Onsager's bound for 14 line charges in a round harmonic trap

14 classical line charges (or point vortices) move in a plane: 8 of kind A (charge q = 1, stiffness s = 1) and 6 of kind B (charge q = 3, stiffness s = 6). A pair at distance r has the energy −qq′ ln r, and the trap gives each particle qsρ²/2, where ρ is its distance from the centre. Enclose the lowest energy E₀.

Bounds are rounded outwards (lower ones down, upper ones up). Percentage gaps come from the printed bounds.

Onsager's idea is to smear each charge over a disc of radius a. By Newton's theorem that can only lower the repulsions, and it adds the self-energy q²(1/8 − ½ ln a). The result is a charged fluid, whose energy is convex in its density, so it can't lie below the fluid's equilibrium.

The fluid. A layer that encloses the charge y balances at ρ² = y/s, and adds (y/2)(1 − ln(y/s)) per unit charge, whose integral is y²(3/8 − ¼ ln(y/s)). Stiffer kinds lie inside, with empty gaps between them.
kind | y | ρ | energy
B | 0 to 18 | 0 to 1.732 | 32.51
A | 18 to 26 | 4.243 to 5.099 | −184.50
The total is −151.99.

Smearing also raises a particle's trap energy by (1/4)qsa². The two costs are least at a² = q/s, when the disc has the fluid's density, and then total q²(3/8 − ½ ln a). The table uses the unrounded a.
kind | a | cost each | cost in all
A | 1 | 0.375 | 3.00
B | 0.7071 | 4.93458 | 29.61
Subtracting 32.61 gives E₀ ≥ −184.60.

The best of 300 numerical descents gives −184.60 ≤ E₀ ≤ −182.25. Its particles lie at these ρ:
kind | fluid | crystal | 2a | median distance to the nearest particle of any kind
A | 4.24–5.10 | 8 at 4.63–4.64 | 2.00 | 3.50
B | 0.00–1.73 | 1 at 0.00, 5 at 1.22 | 1.41 | 1.22

Overlapping discs account for 1.9% of the gap (uncertified, from unrounded values): 5 BB pairs within 1.41, the closest at 1.22. The rest is the smeared crystal's energy above the fluid's. Relative to Σq² = 62, the gap is 3.8%. Other shapes, each at its best size, do no better:
smearing | lower bound | gap
hollow rings | −187.59 | 8.6%
Gaussian clouds | −185.80 | 5.7%
discs of one radius, 0.731 | −184.95 | 4.4%